Proving Temple's hypothesis for ¹A′, ³A′ and ³A″ in BeH₂⁴⁺ (isosceles triangle with apex angle 120°, R = 1.25 bohr)

Two electrons move in the continuum around fixed nuclei: Be and H(2) are each a distance R from H(1), at an angle of 120°, where R = 1.25. In atomic units Ĥ = h₁ + h₂ + 1/r₁₂, with h = −∇²/2 − 4/r_Be − 1/r_H(1) − 1/r_H(2). Energies omit the nuclear repulsion, 1/1.25 + 4/1.25 + 4/2.165 ≈ 5.848. The point group is Cs, with Be at (0.55, 0, 0), H(1) at (−0.63, −0.41, 0) and H(2) at (−1.57, 0.41, 0). In each of the sectors ¹A′ (totally symmetric), ³A′ and ³A″ (transforming like z), the levels are E₀ ≤ E₁ ≤ …, with each multiplet counted once. How much repulsion must a bound on E₁ keep for Temple's inequality to bound E₀?

Bounds are rounded outwards (lower ones and ρ down, upper ones up). Gaps and widths come from the printed numbers, and the gaps are rounded up.

For a normalized ψ of K symmetrized correlated Gaussians, λ = ⟨Ĥ⟩ is an upper bound and r = (Ĥ − λ)ψ is the residual. If λ < ρ ≤ E₁, then (Ĥ − E₀)(Ĥ − ρ) ≥ 0, which gives Temple's E₀ ≥ λ − ‖r‖²/(ρ − λ). Even with half its kinetic energy, h is certified to stay above −18.5. So with T the electrons' kinetic energy and any s > 0, Ĥ + c ≥ (T + s)/2 for c = 37 + s/2. Dividing the product by Ĥ + c discounts the residual's short wavelengths, and gives the weighted bound E₀ ≥ λ − μ(ρ + c)/(ρ − λ) for a certified μ ≥ 2⟨r|(T + s)⁻¹|r⟩. Both norms are rounded up far enough to cover the rounding of λ.

The states of h below −1.37 are counted by the eigenvalues above 1 of its Birman–Schwinger kernel. Expanding that in 1518 Sturmians, with a bound on the rest, shows that eigenvalue number 15 is at most 0.971, so there are only 14: 10×a′ + 4×a″. Gaussian orbitals |i⟩ approximate those, and 11×a′ + 4×a″ more, marked °, allow for correlation. Bounds on their residuals prove h ≥ Σ eᵢ|i⟩⟨i| − 1.37(1 − P), where P projects on all 29. These are the main ones used below, with their radius about the centre of charge, their mean inverse distance from each kind of centre (which shows where they sit) and their e:

orbital | √⟨r²⟩ | ⟨1/r_Be⟩ | ⟨1/r_H(1)⟩ | ⟨1/r_H(2)⟩ | e
1a′ | 0.690 | 4.00 | 0.81 | 0.47 | −9.275
2a′ | 1.10 | 0.98 | 1.52 | 0.81 | −3.993
3a′ | 1.32 | 1.02 | 0.75 | 0.54 | −3.167
1a″ | 1.31 | 1.05 | 0.72 | 0.47 | −3.123
4a′ | 1.7 | 1.06 | 0.52 | 0.36 | −2.848
5a′ | 1.8 | 0.72 | 0.75 | 1.18 | −2.452
2a″ | 2.0 | 0.59 | 0.63 | 0.57 | −1.927
7a′ | 2.4 | 0.53 | 0.63 | 0.45 | −1.819
3a″ | 2.2 | 0.54 | 0.51 | 0.41 | −1.707
9a′ | 2.8 | 0.51 | 0.43 | 0.34 | −1.575
4a″ | 2.8 | 0.51 | 0.42 | 0.32 | −1.558
11a′° | 2.1 | 0.76 | 0.73 | 0.65 | −1.206
5a″° | 2.0 | 0.99 | 0.54 | 0.41 | −0.827
15a′° | 2.1 | 0.83 | 0.93 | 0.50 | −0.527
6a″° | 2.0 | 0.86 | 0.88 | 0.49 | −0.503
19a′° | 0.96 | 2.80 | 1.22 | 0.57 | 2.569

Without repulsion a configuration has its bare energy, the sum of its e. A state with an electron outside P is only known to lie above −9.275 − 1.37 = −10.645, a ceiling on every bound from these orbitals. Bazley's projection restores part of the repulsion: by Cauchy–Schwarz, 1/r₁₂ is at least the operator that is (Q r₁₂ Q)⁻¹ on a set Q of configurations and 0 elsewhere, so that replacement lowers every level. A bound is set either by an eigenvalue of the matrix inside Q or by something left outside. Q starts from the lowest two configurations. Each later step adds the lowest one outside if that holds the bound down, and otherwise the one that gains most at that step. The first few give a certificate: with their bare energies D on a diagonal and a rounded matrix M ≥ Q r₁₂ Q, completing squares in D + M⁻¹ − x leaves as many negative ones as there are eigenvalues below x. That is done with the exact M⁻¹ and shown rounded, without terms under 0.0005, and rounding M and x can leave it a little below the table's row for the same configurations. The conclusions use each table's last row, and not these short certificates. Each table also shows how far below λ the two bounds on E₀ fall with that ρ, rounded up.

¹A′ has 21·22/2 (a′⊗a′) + 8·9/2 (a″⊗a″) = 267 configurations. With K = 128 (13 s), λ = −16.2005430, ‖r‖² = 1.26, s = 10, c = 42 and μ = 3.44×10⁻⁶.

added to Q | its bare energy | ρ set by | ρ | ρ − λ | Temple gap | weighted gap
nothing |  | 1a′ 2a′ | −13.268 | 2.9325430 | 0.430 | 0.0000338
(1a′)² | −9.275 − 9.275 = −18.550 | 1a′ 2a′ | −13.268 | 2.9325430 | 0.430 | 0.0000338
1a′ 2a′ | −9.275 − 3.993 = −13.268 | Q's matrix | −12.509 | 3.6915430 | 0.342 | 0.0000275
1a′ 5a′ | −9.275 − 2.452 = −11.727 | Q's matrix | −12.481 | 3.7195430 | 0.339 | 0.0000274
1a′ 11a′° | −9.275 − 1.206 = −10.481 | Q's matrix | −12.468 | 3.7325430 | 0.338 | 0.0000273
1a′ 19a′° | −9.275 + 2.569 = −6.706 | Q's matrix | −12.452 | 3.7485430 | 0.337 | 0.0000272
1a′ 7a′ | −9.275 − 1.819 = −11.094 | 1a′ 3a′ | −12.442 | 3.7585430 | 0.336 | 0.0000271
all 267 |  | Q's matrix | −12.394 | 3.8065430 | 0.332 | 0.0000268

Dropping the repulsion already gives ρ > λ. For the first three, with x = −12.483:

rows of M | rows of M⁻¹, to four decimals | diagonal of D + M⁻¹ − x
0.549  −0.104  −0.060 | 1.8628  0.1681  0.0865 | −4.2042
−0.104  1.346  −0.376 | 0.1681  0.7988  0.1535 | 0.0138
−0.060  −0.376  2.022 | 0.0865  0.1535  0.5257 | 1.2817

The quadratic form is about −4.204(v₁ − 0.040v₂ − 0.021v₃)² + 1.283(v₃ + 0.122v₂)² + 0.0013v₂². Outside Q nothing is below 1a′ 3a′ at −12.442, so E₁ ≥ −12.483, against the table's −12.481.

³A′ has 21·20/2 (a′⊗a′) + 8·7/2 (a″⊗a″) = 238 configurations. With K = 256 (42 s), λ = −12.466332, ‖r‖² = 0.944, s = 10, c = 42 and μ = 1.15×10⁻⁵.

added to Q | its bare energy | ρ set by | ρ | ρ − λ | Temple gap | weighted gap
nothing |  | 1a′ 3a′ | −12.442 | 0.024332 | 38.8 | 0.013970
1a′ 2a′ | −9.275 − 3.993 = −13.268 | 1a′ 3a′ | −12.442 | 0.024332 | 38.8 | 0.013970
1a′ 3a′ | −9.275 − 3.167 = −12.442 | 1a′ 4a′ | −12.123 | 0.343332 | 2.75 | 0.001001
1a′ 4a′ | −9.275 − 2.848 = −12.123 | 1a′ 5a′ | −11.727 | 0.739332 | 1.28 | 0.000471
1a′ 5a′ | −9.275 − 2.452 = −11.727 | Q's matrix | −11.680 | 0.786332 | 1.21 | 0.000444
1a′ 9a′ | −9.275 − 1.575 = −10.850 | Q's matrix | −11.665 | 0.801332 | 1.18 | 0.000436
1a′ 15a′° | −9.275 − 0.527 = −9.802 | Q's matrix | −11.655 | 0.811332 | 1.17 | 0.000431
all 238 |  | Q's matrix | −11.602 | 0.864332 | 1.10 | 0.000405

Dropping the repulsion already gives ρ > λ. For the first three, with x = −11.681:

rows of M | rows of M⁻¹, to four decimals | diagonal of D + M⁻¹ − x
1.399  −0.056  −0.102 | 0.7197  0.0296  0.0514 | −0.8673
−0.056  1.316  0.026 | 0.0296  0.7614  −0.0119 | 0.0004
−0.102  0.026  1.412 | 0.0514  −0.0119  0.7122 | 0.2702

The quadratic form is about −0.867(v₁ − 0.034v₂ − 0.059v₃)² + 0.273(v₃ − 0.037v₂)² + 0.0010v₂². Outside Q nothing is below 1a′ 5a′ at −11.727, so E₁ ≥ −11.727.

³A″ has 21·8 (a′⊗a″) = 168 configurations. With K = 256 (67 s), λ = −11.515091, ‖r‖² = 1.33, s = 10, c = 42 and μ = 1.79×10⁻⁵.

added to Q | its bare energy | ρ set by | ρ | ρ − λ | Temple gap | weighted gap
nothing |  | 1a′ 2a″ | −11.202 | 0.313091 | 4.25 | 0.001761
1a′ 1a″ | −9.275 − 3.123 = −12.398 | 1a′ 2a″ | −11.202 | 0.313091 | 4.25 | 0.001761
1a′ 2a″ | −9.275 − 1.927 = −11.202 | 1a′ 3a″ | −10.982 | 0.533091 | 2.50 | 0.001042
1a′ 3a″ | −9.275 − 1.707 = −10.982 | 1a′ 4a″ | −10.833 | 0.682091 | 1.95 | 0.000818
1a′ 4a″ | −9.275 − 1.558 = −10.833 | Q's matrix | −10.714 | 0.801091 | 1.67 | 0.000700
1a′ 5a″° | −9.275 − 0.827 = −10.102 | Q's matrix | −10.690 | 0.825091 | 1.62 | 0.000680
1a′ 6a″° | −9.275 − 0.503 = −9.778 | Q's matrix | −10.684 | 0.831091 | 1.61 | 0.000675
all 168 |  | Q's matrix | −10.672 | 0.843091 | 1.58 | 0.000666

Dropping the repulsion already gives ρ > λ. For the first three, with x = −10.714:

rows of M | rows of M⁻¹, to four decimals | diagonal of D + M⁻¹ − x
1.278  −0.231  0.010 | 0.7982  0.0868  −0.0023 | −0.8858
−0.231  2.124  −0.035 | 0.0868  0.4804  0.0074 | −0.0076
0.010  −0.035  2.166 | −0.0023  0.0074  0.4618 | 0.1938

The quadratic form is about −0.886(v₁ − 0.098v₂ + 0.003v₃)² + 0.194(v₃ + 0.037v₂)² + 0.0006v₂². Outside Q nothing is below 1a′ 4a″ at −10.833, so E₁ ≥ −10.833.

Below, E₀ is enclosed by λ and the smallest gap. Separate Ritz calculations bound E₁ from above. The width of E₀'s enclosure is given relative to the ionization energy (the ion's ground energy, from a separate trial function, less this level's upper bound: −9.269 + 16.200 = 6.931 for ¹A′, −9.269 + 12.466 = 3.197 for ³A′, −9.269 + 11.515 = 2.246 for ³A″).

sector | leading configurations of E₀ → E₁ (uncertified) | E₀ | width | E₁ | E₁ − E₀
¹A′ | (1a′)² (98%) → 1a′ 2a′ (94%) | [−16.2005698, −16.2005430] | 0.00039% | [−12.394, −12.361] | [3.806, 3.840]
³A′ | 1a′ 2a′ (97%) → 1a′ 3a′ (93%) | [−12.466737, −12.466332] | 0.013% | [−11.602, −11.587] | [0.864, 0.880]
³A″ | 1a′ 1a″ (95%) → 1a′ 2a″ (97%) | [−11.515757, −11.515091] | 0.030% | [−10.672, −10.628] | [0.843, 0.888]

The second Ritz value of ψ's Gaussians, −12.326 in ¹A′ and −11.484 in ³A′, is above E₁ and would be a false ρ. The lowest triplet is ³A′, as the same methods give ³A″ ≥ −11.515757.